Delsarte–Yudin and Cohn–Woo three-point bounds for 38 particles on the sphere S¹⁰ with the Coulomb repulsion 1/r

N = 38 classical particles lie on the unit sphere in ℝ¹¹, and r is the chord between two. The energy E sums 1/r over all 703 pairs, and E₀ is its minimum.

Bounds are rounded outwards (lower ones down, upper ones up). The percentages that pairs and triples leave or close come from the printed bounds.

With t = x·y = 1 − r²/2, a pair has f(t) = 1/(2 − 2t)^(1/2). The zonal polynomials of S¹⁰ are P₁ = t, P₂ = (11t² − 1)/10, P₃ = (13t³ − 3t)/10, P₄ = (65t⁴ − 26t² + 1)/40, … By the addition theorem, each structure factor S_k = 1 + (1/19) Σ_pairs P_k(t) is a sum of squares. For h = Σ c_k P_k,
E = 722 c₀ − 19 h(1) + Σ_pairs (f − h) + 19 Σ_(k≥1) c_k S_k,
so E₀ ≥ 722 c₀ − 19 h(1) if h ≤ f and c₁, c₂, … ≥ 0.

Where should h touch f? The uniform moments are ⟨t^j⟩ = 0, 1/11, 0, 3/143, … If S₁ to S_m vanished, a particle's 37 partners would have Σ t^j = 38⟨t^j⟩ − 1 = −1, 27/11, −1, −29/143, … up to j = m. Rule m, the Gauss or Radau quadrature for these sums, puts w partners at each root t of a polynomial. As f's derivatives are nonnegative, its Hermite interpolant there is an h ≤ f. Each has c_k ≥ 0, and proves E₀ ≥ 19 Σ w f. The last column is the rule's own 1 + Σ w P_(m+1)(t), which no real configuration can make negative. All entries are calculated from the unrounded t and w.
m | polynomial | t (w) | f(t) | lower bound | S_(m+1)
1 | 37t + 1 | −1/37 (37) | 0.6977 | 490.51 | −2.7
2 | (t + 1)(99t − 4) | −1 (2.4), 0.040 (34.6) | 0.5000, 0.7218 | 497.34 | −1.8
3 | 143t² + 55t − 8 | −0.497 (8.47), 0.113 (28.53) | 0.5779, 0.7506 | 499.880 | 1.2
At m = 4 the rule needs w = −67 at t = −1. Rule 3 has S₅ = 1.6, S₆ = 0.84, S₇ = 0.78, S₈ = 1.1, S₉ = 1.1, and nothing negative up to k = 16, so by duality those degrees add nothing.

For an explicit h of degree 3, round the nodes to −0.5, −0.5, 0.1, 0.1 (doubled where h is tangent). Calculated unrounded and shown to 6 decimals, f's divided differences are
order 0: 0.57735, 0.57735, 0.745356, 0.745356
order 1: 0.19245, 0.28001, 0.414087
order 2: 0.145932, 0.223462
order 3: 0.129216
h = 0.57735 + 0.19245(t + 0.5) + 0.145932(t + 0.5)² + 0.129216(t + 0.5)²(t − 0.1)
= 0.706828 + 0.357765t + 0.262227t² + 0.129216t³
= 0.730667 + 0.387584 P₁ + 0.238388 P₂ + 0.099397 P₃.
Here f − h = (t + 0.5)²(t − 0.1)² f⁽⁴⁾(ξ)/24 ≥ 0, h(1) = 1.45604 and E₀ ≥ 499.87.

Could real particles follow rule 3? Call its shells A, B. The polynomials ℓ_a = Σ ℓ_ak P_k that are 1 on shell a and 0 on the others are 0.1846 − 1.6402 P₁, 0.8154 + 1.6402 P₁. Sums of their products would be uniform averages, so a pair in shell c, at t, would carry 38 Σ ℓ_ak ℓ_bk P_k(t)/n_k − ℓ_a(1)δ_bc − ℓ_b(1)δ_ac triangles with the other sides a and b, where n_k = 1, 11 counts harmonics. The table uses the unrounded t and ℓ.
ab on c | Gram determinant | count
AA on A | 0.013 | −0.415
AB on A | 0.549 | 7.884
BB on A | 0.715 | 20.647
AA on B | 0.549 | 2.34
AB on B | 0.715 | 6.129
BB on B | 0.965 | 21.401
The count is negative for AA on A. About one particle, each of its B partners would see others at azimuthal cosines −0.516 (×6.129), 0.101 (×21.401), so (from the unrounded values) their structure factors on S⁹ would start 0, 0, 0.24, 1.23, 1.5, 0.81.

For three distinct particles x, y, z let u = x·y, v = x·z, p = y·z − uv and q = (1 − u²)(1 − v²). The zonal polynomials of the azimuths about x become Q₀ = 1, Q₁ = p, Q₂ = (10p² − q)/9, Q₃ = (4p³ − pq)/3, Q₄ = (56p⁴ − 24p²q + q²)/33, Q₅ = (224p⁵ − 140p³q + 15pq²)/99, … Averaged over triples, M_k[i, j] = 36⟨u^i v^j Q_k⟩ + ⟨u^(i+j) (1 − u²)^k⟩ is positive semidefinite, by the same addition theorem, and the Gram determinant requires q ≥ p². A semidefinite program adds this up to total degree D, and interval arithmetic verifies its bound.
D | moments | nearest shells t (w) with w > 0.06, uncertified | lower bound | seconds
6 | 22 | −0.49 (8.3), −0.03 (1.5), 0.12 (27.2) | 499.908 | 0.09
8 | 40 | −0.55 (5.9), −0.29 (3.5), 0.11 (27.3), 0.38 (0.3) | 500.030 | 0.3
10 | 66 | −0.66 (0.7), −0.52 (6.3), −0.01 (12.7), 0.16 (17.3) | 500.059 | 0.8
12 | 101 | −0.69 (0.4), −0.53 (6.3), −0.15 (1.9), 0.03 (14.9), 0.18 (13.5) | 500.066 | 2.3
14 | 146 | …, −0.56 (5.1), −0.39 (2.2), 0.004 (13.1), 0.16 (16.1), 0.27 (0.5) | 500.068 | 12
16 | 203 | …, −0.43 (2.5), −0.14 (1.4), 0.03 (13.8), 0.17 (14.5), 0.28 (0.2) | 500.073 | 21

The best of 1000 numerical descents has, numerically, 5 kinds of site (12 + 8 + 8 + 6 + 4), with t from −0.649 to 0.299. Its verified energy gives 500.073 ≤ E₀ ≤ 500.214. Random positions average 518.21, so the correlation energy (the amount that the upper bound saves) is 18.00. Pairs alone leave 1.9% of the correlation energy. Triples close 8.4% of that at D = 6, 44.9% at D = 8, 53.6% at D = 10, 55.7% at D = 12, 56.3% at D = 14 and 57.8% at D = 16, leaving 0.78%.

At D = 8 the gain over pairs (uncertified) falls to 53% without M₀, 23% without M₁ and 52% without M₂. It stays above 95% without any one of q ≥ p², M₃ and M₄. At D = 16, S₁ to S₅ are 0, 0.0011, 0.0013, 1.3, 1.4 in the relaxed optimum (where 0 means under 10⁻⁴) and 3.8×10⁻⁹, 0.0046, 0.0085, 1.4, 1.3 in the trial. On the trial, the certificate's slack comes from penalized triangles (53%), M₃ (24%), M₂ (18%) and smaller terms (5%). No pair's slack can exceed the gap, so interval bounds on it show that a ground state has every r ≥ 0.29.